Two-dimensional H⁻ in a trap, odd under reflection: a lower bound from the local energy, built term by term

Electrons 1 and 2 move in the xy plane around a fixed nucleus of charge 1. Their distances from it are a and b, and from each other u, and ∇ acts on the coordinates of both. A harmonic trap of frequency 0.025 pulls both towards the nucleus. E is the lowest level with orbital angular momentum 0 whose spatial wave function is odd under y → −y. In atomic units
  H = −∇²/2 + V, with V = −1/a − 1/b + 1/u + a²/3200 + b²/3200.
A large variational calculation gives E ≈ −0.207907 (computed). The task is to prove a lower bound without a basis set.

Use Hylleraas's coordinates s = a + b, t = a − b and u. Let p = ab, and let c = (a² + b² − u²)/(2ab) be the cosine of the angle at the nucleus. So V = 1/u − s/p + s²/6400 + t²/6400, and the configurations are |t| ≤ u ≤ s. The Cartesian coordinates x₁, y₁, x₂, y₂ are measured from the nucleus. The lowest state is unique and has no nodes beyond those that its symmetry forces, so it is χ times a function of s, t and u that is even in t, where χ = x₁y₂ − y₁x₂. As ∇²χ = 0, ∇²(χf) = χΔf, where Δf = ∇²f + 2∇χ·∇f/χ. Then
  |∇s|² = 2, |∇t|² = 2, |∇u|² = 2, ∇s·∇t = 0, ∇s·∇u = s(1 − c)/u, ∇t·∇u = t(1 + c)/u, Δs = 3s/p, Δt = −3t/p, Δu = 6/u.

The local energy of φ = χ exp(−S) is
  W = Hφ/φ = V + ΔS/2 − |∇S|²/2.
For any state ψ of this form, integration by parts gives ⟨ψ|H − W|ψ⟩ = ∫|∇ψ − ψ∇φ/φ|²/2 ≥ 0, so E ≥ inf W (Barta's inequality). Here S must be finite inside the region. It may have cusps, but no kink across a surface, which would add a delta function to W. W is concave in the coefficients of S, so optimizing them is a convex problem with one constraint for each configuration, and only a few constraints are active. Adding a multiple of f to S changes W at the rate Δf/2 − ∇S·∇f. It can raise the best bound by at most its coefficient times the sum of these rates, weighted by the active constraints' Lagrange multipliers. Limits are for ε → 0⁺. Where W diverges, the constraint is that its leading coefficient is not negative, and the rates are those of that coefficient. The rates use the printed coefficients. Multipliers and optimized values are only computed. The multipliers add up to 1, apart from those where W diverges, and negligible ones are left out. “Proved” means that W ≥ the bound, with its denominators cleared, was verified rigorously for all configurations by Bernstein subdivision. Proved bounds are rounded down, and the gaps and their percentages come from the bounds and E as printed.

Start with S = αs + βu + γ(a² + b²), for which
  W = (3β + 1)/u + 8γ − β² + (3α − 2)s/(2p) + s²/6400 + t²/6400 − (α + γa + γb)² − (γa − γb)² − βs(1 − c)(α + γa + γb)/u − βt(1 + c)(γa − γb)/u.
With γ = −0.012, β = −0.04 and α = 0.69, E ≥ −0.266 is proved, which leaves a gap of 0.058 to the computed E.
At the optimum, the active constraints are:
  (1) s = 9.7, t = 7.4, u = 7.4 (in line on the same side of the nucleus): multiplier 0.52
  (2) s = 8, t = 0, u = 8 (in line on opposite sides of the nucleus): multiplier 0.48
  (3) s = 1/ε, t = 0, u = 1/ε (both far away, in line on opposite sides of the nucleus): ε²W → 1/6400 − γ², multiplier 41
Constraint (1) lies on u = t, where
  W = (3β + 1)/t + 8γ + s²/6400 + t²/6400 + 2(3α − 2)s/(s² − t²) − (α + 0.5γ(s + t) + 0.5γ(s − t))² − (β + 0.5γ(s + t) − 0.5γ(s − t))².

Each new term comes from a scan of simple ones, with constants sized from the variational wave function. Every candidate in turn is added, with all the coefficients roughly optimized, and one is picked by how much of the gap it closes, with a penalty for a long Δf. The other candidates shown are sampled afterwards, favouring those that gain, but leaving out any that beat it or nearly tie. Pairs of the candidates shown are tried too, though some may be skipped. A pair is kept only if it looks clearly better than those tried that include the term picked and have no tiny coefficient. The search also tries dropping a term that it added earlier, or changing any constant in it. These tries are reported only when they are adopted.

Round 1. About 90 candidates are tried for a term δf, including these:
  f = ln(30 + s²), Δf = 4/(30 + s²) + 6s²/(p(30 + s²)) − 8s²/(30 + s²)².
  f = t²/u, Δf = −2t²(3 + 2c)/u³ + 4/u − 6t²/(up).
  f = u²/(5 + u), Δf = 16/(5 + u) − 14u/(5 + u)² + 4u²/(5 + u)³.
  f = t², Δf = 4 − 6t²/p.
  f = t⁴/(30 + s)⁴, Δf = 24t²/(30 + s)⁴ − 12t⁴/(p(30 + s)⁴) − 12st⁴/(p(30 + s)⁵) + 40t⁴/(30 + s)⁶.
  f = t²/(5 + u)², Δf = 4/(5 + u)² − 6t²/(p(5 + u)²) − 4t²(5 + 2c)/(u(5 + u)³) + 12t²/(5 + u)⁴.
  f = u³/(10 + s)³, Δf = 30u/(10 + s)³ − 18su(1 − c)/(10 + s)⁴ − 9su³/(p(10 + s)⁴) + 24u³/(10 + s)⁵.
With all the coefficients optimized again:
  f | rates at (1), (2), (3) | weighted sum | best δ | bound
  ln(30 + s²) | 0.044, −0.069, 0 | −0.010 | −1.3 | −0.254
  t²/u | −2.4, 0.25, 0 | −1.1 | −0.068 | −0.231
  u²/(5 + u) | 0.58, −0.60, 0 | 0.014 | 0.29 | −0.262
  t² | −11, 2, 0 | −4.8 | −0.0031 | −0.257
  t⁴/(30 + s)⁴ | −0.00033, 0, 0 | −0.00017 | −53 | −0.259
  t²/(5 + u)² | −0.13, 0.012, 0 | −0.062 | −0.79 | −0.240
  u³/(10 + s)³ | 0.0190, −0.0184, 0 | 0.0010 | 1.0 | −0.264
Keep t²/u, so that S = αs + βu + γ(a² + b²) + δt²/u.
With δ = −0.07, γ = −0.002, β = −0.1 and α = 0.58, E ≥ −0.232 is proved, which leaves a gap of 0.024.
At the optimum, the active constraints are:
  (1) s = 9.54, t = 5.28, u = 7.51 (84° apart as seen from the nucleus): multiplier 0.92
  (2) s = 2.4, t = 0, u = 2.4 (in line on opposite sides of the nucleus): multiplier 0.08
Constraint (2) lies on s = u, t = 0, where
  W = (6α + 3β + 2δ − 3)/u + 8γ + u²/6400 − (α + β + γu)².

Round 2. About 90 candidates are tried for a term ηf, including these:
  f = st²/(100 + s² + t²), Δf = 4s/(100 + s² + t²) − 3st²/(p(100 + s² + t²)) − 32st²/(100 + s² + t²)² − 6s³t²/(p(100 + s² + t²)²) + 6st⁴/(p(100 + s² + t²)²) + 16s³t²/(100 + s² + t²)³ + 16st⁴/(100 + s² + t²)³.
  f = t²u/(3 + s)², Δf = 2t²(5 + 2c)/(u(3 + s)²) + 4u/(3 + s)² − 6t²u/(p(3 + s)²) + 4st²(c − 1)/(u(3 + s)³) − 6st²u/(p(3 + s)³) + 12t²u/(3 + s)⁴.
  f = t²/(3 + s)², Δf = 4/(3 + s)² − 6t²/(p(3 + s)²) − 6st²/(p(3 + s)³) + 12t²/(3 + s)⁴.
  f = ln(20 + u), Δf = 6/(u(20 + u)) − 2/(20 + u)².
  f = t²u/(10 + s)², Δf = 2t²(5 + 2c)/(u(10 + s)²) + 4u/(10 + s)² − 6t²u/(p(10 + s)²) + 4st²(c − 1)/(u(10 + s)³) − 6st²u/(p(10 + s)³) + 12t²u/(10 + s)⁴.
With all the coefficients optimized again:
  f | rates at (1), (2) | weighted sum | best η | bound
  st²/(100 + s² + t²) | −0.074, 0.045 | −0.064 | −0.089 | −0.2268
  t²u/(3 + s)² | 0.072, 0.16 | 0.079 | 0.015 | −0.2299
  t²/(3 + s)² | 0.0078, 0.069 | 0.013 | 0.32 | −0.2286
  ln(20 + u) | −0.0024, 0.011 | −0.0013 | −7.6 | −0.2253
  t²u/(10 + s)² | 0.018, 0.031 | 0.019 | no gain (meaning under about 1% of what is left to gain)
Keep ln(20 + u), so that S = αs + βu + γ(a² + b²) + δt²/u + η ln(20 + u).
With η = −8, δ = −0.054, γ = −0.008, β = 0.198 and α = 0.62, E ≥ −0.2259 is proved, which leaves a gap of 0.018.
At the optimum, the active constraints are:
  (1) s = 8.9, t = 4.75, u = 6.69 (78° apart as seen from the nucleus): multiplier 0.79
  (2) s = 10.8, t = 5.9, u = 10.8 (in line on opposite sides of the nucleus): multiplier 0.21
  (3) s = ε, t = 0, u = ε (both at the nucleus, in line on opposite sides of the nucleus): εW → 6α + 3β + 2δ + 3η/20 − 3, multiplier 0.016
Constraint (2) lies on s = u, where
  W = −δt²/u³ + (3β + 2δ + 1)/u + 8γ + t²/6400 + u²/6400 + 3η/(u(20 + u)) − η/(20 + u)² − 12δt²/(u(u² − t²)) + 2(3α − 2)u/(u² − t²) − (α + β + 0.5γ(t + u) + 0.5γ(u − t) − δt²/u² + η/(20 + u))² − (0.5γ(t + u) − 0.5γ(u − t) + 2δt/u)².

Round 3. About 80 candidates are tried for a term ζf, including these:
  f = ln(30 + s²).
  f = ln(100 + a²) + ln(100 + b²), Δf = 8/(100 + a²) − 4a²/(100 + a²)² + 8/(100 + b²) − 4b²/(100 + b²)².
  f = t²/(30 + s²), Δf = 4/(30 + s²) − 6t²/(p(30 + s²)) − 4t²/(30 + s²)² − 6s²t²/(p(30 + s²)²) + 16s²t²/(30 + s²)³.
  f = t²u/s², Δf = 2t²(3 + 4c)/(s²u) + 4u/s² + 12t²u/s⁴ − 12t²u/(s²p).
  f = 1/(20 + s + u), Δf = −6/(u(20 + s + u)²) − 3s/(p(20 + s + u)²) + 8/(20 + s + u)³ + 4s(1 − c)/(u(20 + s + u)³).
  f = t²/(100 + s²), Δf = 4/(100 + s²) − 6t²/(p(100 + s²)) − 4t²/(100 + s²)² − 6s²t²/(p(100 + s²)²) + 16s²t²/(100 + s²)³.
With all the coefficients optimized again:
  f | rates at (1), (2), (3) | weighted sum | best ζ | bound
  ln(30 + s²) | −0.021, −0.035, 0 | −0.024 | −0.67 | −0.2203
  ln(100 + a²) + ln(100 + b²) | 0.00056, −0.0096, 0 | −0.0016 | −0.90 | −0.2245
  t²/(30 + s²) | 0.0099, 0.0094, 0 | 0.0098 | 0.41 | −0.2220
  t²u/s² | 0.25, −0.099, 2 | 0.21 | 0.015 | −0.2231
  1/(20 + s + u) | 0.000098, 0.00062, −0.023 | −0.00016 | −34 | −0.2221
  t²/(100 + s²) | 0.0021, 0.0019, 0 | 0.0021 | 0.51 | −0.2246
Keep ln(30 + s²), so that S = αs + βu + γ(a² + b²) + δt²/u + η ln(20 + u) + ζ ln(30 + s²).
With ζ = −0.7, η = −7, δ = −0.054, γ = −0.007, β = 0.158 and α = 0.725, E ≥ −0.2206 is proved, which leaves a gap of 0.013.
At the optimum, the active constraints are:
  (1) s = 9.22, t = 5.26, u = 6.9 (72° apart as seen from the nucleus): multiplier 0.636
  (2) s = 13.5, t = 7.2, u = 13.5 (in line on opposite sides of the nucleus): multiplier 0.19
  (3) s = 3.75, t = 0.16, u = 3.21 (118° apart as seen from the nucleus): multiplier 0.17
  (4) s = 5.4, t = 2.7, u = 4.3 (91° apart as seen from the nucleus): multiplier 0.004

Round 4. About 80 candidates are tried for a term κf, including these:
  f = ln(5 + s − u), Δf = −6/(u(5 + s − u)) + 3s/(p(5 + s − u)) − 4/(5 + s − u)² + 2s(1 − c)/(u(5 + s − u)²).
  f = su, Δf = 2s(4 − c)/u + 3su/p.
  f = ln(10 + a²) + ln(10 + b²), Δf = 8/(10 + a²) − 4a²/(10 + a²)² + 8/(10 + b²) − 4b²/(10 + b²)².
  f = ln(100 + a²) + ln(100 + b²).
  f = st²/(100 + s² + t²).
With all the coefficients optimized again:
  f | rates at (1), (2), (3), (4) | weighted sum | best κ | bound
  ln(5 + s − u) | −0.054, 0.080, 0.073, 0.022 | −0.0066 | −0.056 | −0.2201
  su | 2.2, −14, 4.8, 4.8 | −0.43 | no gain
  ln(10 + a²) + ln(10 + b²) | 0.0098, −0.095, 0.26, 0.16 | 0.033 | 0.14 | −0.2174
  ln(100 + a²) + ln(100 + b²) | −0.00031, −0.026, 0.043, 0.029 | 0.0023 | 0.71 | −0.2195
  st²/(100 + s² + t²) | −0.077, −0.036, 0.065, −0.036 | −0.045 | −0.063 | −0.2183
Keep ln(10 + a²) + ln(10 + b²), so that S = αs + βu + γ(a² + b²) + δt²/u + η ln(20 + u) + ζ ln(30 + s²) + κ(ln(10 + a²) + ln(10 + b²)).
With κ = 0.14, ζ = −0.5, η = −7, δ = −0.06, γ = −0.006, β = 0.157 and α = 0.64, E ≥ −0.2177 is proved, which leaves a gap of 0.0098.

So far, S = 0.64s + 0.157u − 0.006(a² + b²) − 0.06t²/u − 7 ln(20 + u) − 0.5 ln(30 + s²) + 0.14(ln(10 + a²) + ln(10 + b²))
gives E ≥ −0.2177. The gap is 17% of the first one. Optimized, all the terms give −0.2174, and leaving out one that was added earlier would give:
  without t²/u: −0.252
  without ln(20 + u): −0.228
  without ln(30 + s²): −0.2251

The search went further. Those steps are left out, as each gained little or was not proved, but they did lead to a better bound. The best one proved is E ≥ −0.2151, which leaves a gap of 0.0072, and comes from
  S = 0.653s + 0.375u − 0.0015(a² + b²) − 0.059t²/u − 12 ln(20 + u) − 0.5 ln(30 + s²) + 0.14(ln(10 + a²) + ln(10 + b²)) − 0.11su²/(300 + s² + t²) − ln(300 + s² + t²).